Moment hierarchy for the mixed-spin (1, 1/2) Heisenberg model on the two-sublattice simple cubic lattice

Spins 1 (A sites) and 1/2 (B sites) sit on the infinite simple cubic lattice. Its 3D cell has two sites (A, B), and B(0,1,0) is B shifted by (0,1,0) cells. Each cell's six bonds are equivalent, with J = 1: A–B, A–B(0,1,0), A–B(0,0,−1), A–B(−1,1,0), A–B(−1,0,−1), A–B(−1,1,−1).
H = Σ J Sᵢ·Sⱼ counts each bond once, with ħ = 1. Bound the ground-state energy per site, e.

Bounds and proved ranges are rounded outwards (lower ends down, upper ends up), and a tiny safety margin can shift even round values. Gaps and percentages come from the printed numbers.

Let c be the mean of ⟨S·S⟩ over the bonds. Then e = 3c. Squares give a first bound. Their four-spin terms cancel by S×S = iS, and an unbonded pair is given its extreme S·S.
Let S be B's spin, and L the sum over A, A(0,−1,0), A(0,0,1), A(1,−1,0), A(1,0,1), A(1,−1,1). For U = −7S − 0.5 L + iS×L and V = 3.5 + S·L,
  0 ≤ U†·U + V² = 49 + 26S·L + L².
On average S·L = 6c and L² ≤ 42, so 156c ≥ −91.
Multiplying by 1/52 gives e ≥ −1.7500.

Any state bounds e from above. These repeat a unit along the given cell vectors, perhaps with commuting or disjoint gates on top, so that interval arithmetic can evaluate them on the infinite lattice.
optimized unit | repeated by | e ≤
two unentangled spins | (1,0,0) (0,1,0) (0,0,1) | −1.5 + 10⁻⁶
two spins with 6 commuting gates exp(−iθSᶻSᶻ), one a bond, in local axes | (1,0,0) (0,1,0) (0,0,1) | −1.6756
one 12-site cluster | (1,1,1) (1,−1,−1) (1,−2,1) | −1.6053
one 12-site cluster joined by four 3-site gates | (1,0,2) (1,−1,−1) (0,2,0) | −1.6499

The matrix ⟨P†Q⟩ over any list of operators is positive semidefinite in every state. A ground state averaged over symmetries keeps its energy, so entries can be equated under translations and 48 point operations, and many vanish or coincide by spin symmetries and time reversal. Optimizing over the remaining entries, or moments, is a semidefinite program, whose dual certificate is verified in interval arithmetic. Lists are centred on A and B, with 1 included, and reach is the sum of an operator's sites' distances from the centre, in bonds. For example, with A, B, B(0,1,0) as sites 0 to 2, the matrix's real part, summed over components, includes
P \ Q | S₀ | S₁ | S₂ | iS₀×S₁ | iS₀×S₂
S₀ | 2 | c | c | −c | −c
S₁ | c | 3/4 | ⟨S₁·S₂⟩ | c | 0
S₂ | c | ⟨S₁·S₂⟩ | 3/4 | 0 | c
iS₀×S₁ | −c | c | 0 | 1 − (1/2)c | 2⟨S₁·S₂⟩ − Re⟨(S₀·S₁)(S₀·S₂)⟩
iS₀×S₂ | −c | 0 | c | 2⟨S₁·S₂⟩ − Re⟨(S₀·S₁)(S₀·S₂)⟩ | 1 − (1/2)c

rung | operators added (how many at each centre) | moments | e ≥ | relative gap to −1.6756 | seconds
1 | Sᵢ to reach 1 (7+7) | 5 | −3.6743 | 119% | <0.1
2 | Sᵢ to reach 3 (63+63) | 35 | −3.6743 | 119% | <0.1
3 | Sᵢ·Sⱼ on bonds to reach 5 (114+114) | 118 | −2.2501 | 34% | 0.3
4 | Sᵢ×Sⱼ on bonds to reach 5 (114+114) | 279 | −1.7922 | 7.0% | 1
5 | rank-2 SᵢSⱼ on bonds to reach 5 (114+114) | 279 | −1.7922 | 7.0% | 2
6 | products of spins two steps apart to reach 2 (99+99) | 662 | −1.7110 | 2.1% | 3
7 | three-spin products to reach 2 (60+60) | 707 | −1.7086 | 2.0% | 4
8 | Sᵢ to reach 4 (129+129); Sᵢ·Sⱼ on bonds to reach 7 (264+264); rank-2 SᵢSⱼ on bonds to reach 7 (264+264); three-spin products to reach 4 (228+228) | 2159 | −1.7052 | 1.8% | 48
Rank 2 is the symmetric traceless part of the tensor product, and pairs two steps apart get all three products. Three-spin products live on connected triples, as Sᵢ(Sⱼ·Sₖ) and Sᵢ·(Sⱼ×Sₖ). The levels of a six-arm star require 6c ≥ −3.5, but rungs 1, 2, 3, 4 and 5 have −7.349, −7.349, −4.500, −3.584 and −3.584. Rung 6 has −3.422.

Starting from rung 7's −1.7086, each group of operators is either dropped or extended by one shell, and the extensions' gains were used to choose rung 8:
operators | e ≥ if dropped | next reach (how many) | moments | e ≥ if extended
Sᵢ | −1.7243 | 4 (129+129) | 911 | −1.7078
Sᵢ·Sⱼ on bonds | −1.7122 | 7 (264+264) | 927 | −1.7086
Sᵢ×Sⱼ on bonds | −1.7344 | 7 (264+264) | 1135 | −1.7068
rank-2 SᵢSⱼ on bonds | −1.7086 | 7 (264+264) | 1355 | −1.7086
products of spins two steps apart | −1.7172 | 4 (513+513) | 1688 | −1.7068
three-spin products | −1.7110 | 3 (180+180) | 945 | −1.7057
Dropping Sᵢ×Sⱼ on bonds costs most, 0.0258 or 78% of that rung's gap. Of the extensions that were run, that of three-spin products gains most, 0.0029 or 8.8% of that rung's gap. Adding Sᵢ·Sⱼ on bonds gained 1.4242 at first, but only 0.0036 of that is lost by dropping them now.

Rung 8 raises the −1.7500 worked out above to −1.7052, with a separate certificate that isn't printed. So −1.7052 ≤ e ≤ −1.6756, which is 0.1756 to 0.2052 below the unentangled state's −1.5. Quantum Monte Carlo on 1024 sites at temperature 1/20 gives an uncertified −1.6935 ± 0.0004, 40% of the way from the lower bound to the upper. Minimizing and maximizing a mean under rung 7 and e ≤ −1.6756 bounds it too.
symmetry-averaged mean | rung 8, uncertified | proved range
S·S on A–A(1,0,0) (2 steps) | 0.946 | 0.866 to 0.988
S·S on A–A(1,1,1) (2 steps) | 0.930 | 0.797 to 0.987
S·S on A–B(1,0,0) (3 steps) | −0.443 | −0.518 to −0.346
S·S on A–B(0,−1,0) (3 steps) | −0.438 | −0.504 to −0.350
S·S on A–A(1,1,0) (4 steps) | 0.932 | 0.709 to 0.987